A sum of squares for spinless fermions on the complete bipartite graph of 2 + 3 sites

The c are fermion operators, and n = c†c. There are N particles. Enclose the lowest eigenvalue E₀ of
  H = 2n₁n₃ + 2n₁n₄ + 2n₁n₅ − n₂n₃ − n₂n₄ − n₂n₅ − (c†₁c₃ + c†₁c₄ + c†₁c₅ + 2c†₂c₃ + 2c†₂c₄ + 2c†₂c₅ + h.c.); N = 3

Bounds are rounded outwards (lower ones down, upper ones up). Unless stated otherwise, percentages come from the rounded numbers as printed.

The aim is to write the energy as a constant plus squares A†A, whose means cannot be negative. H is unchanged by complex conjugation and the site permutations (3 4 5) and (3 4). Average the ground state over the group that these generate, and write ≃ between operators that then have equal means. Then H ≃ −6c†₁c₃ − 12c†₂c₃ + 6n₁n₃ − 3n₂n₃. Take
  A₁ = 6c₁ + 3c₂ − 3c₃ − 4c₄ − 4c₅ + 8n₃c₁
    A₁†A₁ = 36n₁ + 9n₂ + 9n₃ + 16n₄ + 16n₅ + 160n₁n₃ + (18c†₁c₂ − 18c†₁c₃ − 24c†₁c₄ − 24c†₁c₅ − 9c†₂c₃ − 12c†₂c₄ − 12c†₂c₅ + 12c†₃c₄ + 12c†₃c₅ + 16c†₄c₅ + 24n₃c†₁c₂ − 32n₃c†₁c₄ − 32n₃c†₁c₅ + h.c.) ≃ 36n₁ + 9n₂ + 41n₃ + 36c†₁c₂ − 132c†₁c₃ − 66c†₂c₃ + 80c†₃c₄ + 160n₁n₃ + 48n₃c†₁c₂ − 128n₃c†₁c₄
  A₂ = 2c†₁ + 9c†₂ + 8c†₃ + 5c†₅
    A₂†A₂ = 174 − 4n₁ − 81n₂ − 64n₃ − 25n₅ − (18c†₁c₂ + 16c†₁c₃ + 10c†₁c₅ + 72c†₂c₃ + 45c†₂c₅ + 40c†₃c₅ + h.c.) ≃ 174 − 4n₁ − 81n₂ − 89n₃ − 36c†₁c₂ − 52c†₁c₃ − 234c†₂c₃ − 80c†₃c₄
  A₃ = 8 − 2n₁ − 8n₄ − c†₁c₄ − 6c†₂c₄ − 2c†₅c₁ (a G condition, as squares of one-body operators are called)
    A₃†A₃ = 64 − 24n₁ − 27n₄ + 31n₁n₄ − 4n₁n₅ − 36n₂n₄ − (6c†₁c₄ + 16c†₁c₅ + 48c†₂c₄ − 12n₁c†₂c₄ + 6n₄c†₁c₂ − 16n₄c†₁c₅ + 12c†₁c†₂c₅c₄ + h.c.) ≃ 64 − 24n₁ − 27n₃ − 44c†₁c₃ − 96c†₂c₃ + 27n₁n₃ − 36n₂n₃ + 24n₁c†₂c₃ − 12n₃c†₁c₂ + 32n₃c†₁c₄
  A₄ = 3 − 3n₂ − 6c†₃c₂ + 7n₁n₃
    A₄†A₄ = 9 + 27n₂ + 91n₁n₃ − 36n₂n₃ − 42n₁n₂n₃ − (18c†₂c₃ + 42n₁c†₂c₃ + h.c.) ≃ 9 + 27n₂ − 36c†₂c₃ + 91n₁n₃ − 36n₂n₃ − 84n₁c†₂c₃ − 42n₁n₂n₃
  (Σn − 3) ≃ −3 + n₁ + n₂ + 3n₃, whose mean is 0
Let W = A₁†A₁ + A₂†A₂ + 4A₃†A₃ + A₄†A₄ + 52(Σn − 3), and compare it with the energy term by term:
operator | coefficient in W | in 60H
c†₁c₃ | −132 − 52 + 4·(−44) = −360 | −360
c†₂c₃ | −66 − 234 + 4·(−96) − 36 = −720 | −720
n₁n₃ | 160 + 4·27 + 91 = 359 | 360
n₂n₃ | 4·(−36) − 36 = −180 | −180
n₁ | 36 − 4 + 4·(−24) + 52 = −12 | 0
c†₁c₂ | 36 − 36 = 0 | 0
n₂ | 9 − 81 + 27 + 52 = 7 | 0
n₃c†₁c₂ | 48 + 4·(−12) = 0 | 0
n₃ | 41 − 89 + 4·(−27) + 52·3 = 0 | 0
c†₃c₄ | 80 − 80 = 0 | 0
n₃c†₁c₄ | −128 + 4·32 = 0 | 0
n₁c†₂c₃ | 4·24 − 84 = 12 | 0
n₁n₂n₃ | −42 | 0
1 | 174 + 4·64 + 9 + 52·(−3) = 283 | 0
So 60H ≃ W − 283 + 12n₁ − 7n₂ + n₁n₃ − 12n₁c†₂c₃ + 42n₁n₂n₃. As ⟨W⟩ ≥ 0 and products of n's have means in [0, 1] and the other terms in [−½, ½], E₀ ≥ (−283 − 7 − 6)/60 = −74/15 ≥ −4.9334.

For an upper bound, take the state (unnormalized; a ket lists its sites' occupations, and its own creation operators stand in the order of those sites):
  |10110⟩ − |10101⟩ + |10011⟩ + 5|01110⟩ − 5|01101⟩ + 5|01011⟩ + 7|00111⟩ on sites 1, 2, 3, 4 and 5, with ⟨c†₁c₃⟩ = ⟨c†₁c₄⟩ = ⟨c†₁c₅⟩ = 7/127, ⟨c†₂c₃⟩ = ⟨c†₂c₄⟩ = ⟨c†₂c₅⟩ = 35/127, ⟨n₁n₃⟩ = ⟨n₁n₄⟩ = ⟨n₁n₅⟩ = 2/127, ⟨n₂n₃⟩ = ⟨n₂n₄⟩ = ⟨n₂n₅⟩ = 50/127
This gives −6·(7/127) − 12·(35/127) = −462/127 from the hopping and 6·(2/127) − 3·(50/127) = −138/127 from the interaction. So ⟨H⟩ = −600/127 ≤ −4.7244.

Hence −4.9334 ≤ E₀ ≤ −4.7244, a gap of 5.7% of the energy that the trial state gains by hopping (3.638). Numerically (uncertified) E₀ ≈ −4.7335, so the lower bound has 96% of the slack. Of the unrounded lower bound's slack in the ground state, in shares rounded to add up, the squares in turn hold 4%, 3%, 3%, 15%, and the leftover terms 75%.